Quantum Max Cut on a graph with 7 vertices and 11 edges

On 7 qubits, hᵢⱼ = (1 − SWAPᵢⱼ)/2 projects on a singlet. Bound the top eigenvalue λ of Σ hᵢⱼ over the 11 edges 1–2, 2–3, 2–4, 2–7, 3–4, 3–6, 3–7, 4–5, 4–7, 5–6, 6–7.

Bounds are rounded outwards (lower ones down, upper ones up). Percentages come from the printed bounds, and the share of λ that the matching achieves is rounded down.

Any state's score bounds λ from below. A maximum cut, {1,3,5,7} | {2,4,6}, misses 2–4, 3–7, and scores 9/2 as a product state. Singlets on the matching 2–7, 3–6, 4–5 leave 1/4 on the other edges, and score 3 + 8/4 = 5.

From above, a star of d edges has Σh ≤ (d+1)/2, so the positive parts of 2⟨h⟩ − 1 form a fractional matching. Its dual, yᵢ + yⱼ ≥ 1 with y = 1 on {2} and 1/2 on {3…7} (0 elsewhere), gives λ ≤ (11 + 3.5)/2 = 7.25.

Squares of Hermitian operators are nonnegative, and expand by h² = h and {hᵢⱼ, hᵢₖ} = (hᵢⱼ + hᵢₖ − hⱼₖ)/2.
  (9 − 5h₁₂ − 4(h₂₃ + h₂₇) − 2h₂₄)² = 81 − 40h₁₂ − 34(h₂₃ + h₂₇) − 19h₂₄ − 10(h₁₃ + h₁₇) − 5h₁₄ − 4(h₃₄ + h₄₇) − 8h₃₇, weight 3
  (7 − 2h₂₄ − 4(h₃₄ + h₄₇) − 3h₄₅)² = 49 − 13h₂₄ − 22(h₃₄ + h₄₇) − 18h₄₅ − 4(h₂₃ + h₂₇) − 3h₂₅ − 6(h₃₅ + h₅₇) − 8h₃₇, weight 5
  (7 − 4h₄₅ − 5h₅₆)² = 49 − 30h₄₅ − 35h₅₆ − 10h₄₆, weight 1
  (2 − (h₃₆ + h₅₆ + h₆₇))² = 4 − 2(h₃₆ + h₅₆ + h₆₇) − 0.5(h₃₅ + h₃₇ + h₅₇), weight 43
  (3 − 2(h₃₆ + h₃₇ + h₆₇))² = 9 − 6(h₃₆ + h₃₇ + h₆₇), weight 6
The weighted sum is ≥ 0, with constant 3×81 + 5×49 + 49 + 43×4 + 6×9 = 763. Dropping non-edges, each coefficient of −h should reach 122:
  1–2: 3×40 = 120, short by 2
  2–3, 2–7: 3×34 + 5×4 = 122
  2–4: 3×19 + 5×13 = 122
  3–4, 4–7: 3×4 + 5×22 = 122
  3–6, 6–7: 43×2 + 6×6 = 122
  3–7: 3×8 + 5×8 + 43×0.5 + 6×6 = 121.5, short by 0.5
  4–5: 5×18 + 30 = 120, short by 2
  5–6: 35 + 43×2 = 121, short by 1
Since h ≤ 1, λ ≤ (763 + 5.5)/122 < 6.2992.

Diagonalization certifies 5.97897 ≤ λ ≤ 5.97898. Measured from the lower end, the stars are 21% off and these squares 5.4%. At level k of a hierarchy, a semidefinite program finds the best sum of squares of degree-k polynomials in Paulis or swaps:
  Pauli level 1 (16 moments): λ ≤ 8.0001, 34% off
  swap level 1 (81 moments): λ ≤ 6.0135, 0.58% off
  Pauli level 2 (81 moments): λ ≤ 5.9858, 0.11% off
  swap level 2 (141 moments, 0.7 s): λ ≤ 5.97898, <0.001% off

Uncertified ⟨h⟩ at swap level 1 (in brackets, the top eigenstate), for one edge of each symmetry class: 0.79 (0.79) on 1–2, 0.55 (0.55) on 2–3, 0.15 (0.14) on 2–4, 0.60 (0.61) on 3–4, 0.64 (0.65) on 3–6, 0.08 (0.00) on 3–7, 0.74 (0.74) on 4–5, 0.67 (0.68) on 5–6. The relaxation puts 7.572 on the 21 pairs within {1…7}, where a total spin ≥ 1/2 allows (7 − 1)(7 + 3)/8 = 7.5. That constraint alone gives 5.9967, closing 49% of the gap.

Total spin 7/2 scores 0. For each lower total spin S, the top eigenvalue, and its bound from swap level 1 with ⟨hS²⟩ = S(S+1)⟨h⟩ imposed:
  S = 5/2, irrep [6,1], dimension 7 − 1 = 6: 2.850; bound 2.850
  S = 3/2, irrep [5,2], dimension 21 − 7 = 14: 4.800; bound 4.846
  S = 1/2, irrep [4,3], dimension 35 − 21 = 14: 5.979; bound 5.996
Only S = 1/2 has a bound reaching λ.

By the printed squares alone, the matching achieves 5/6.2992 ≥ 79.3% of λ.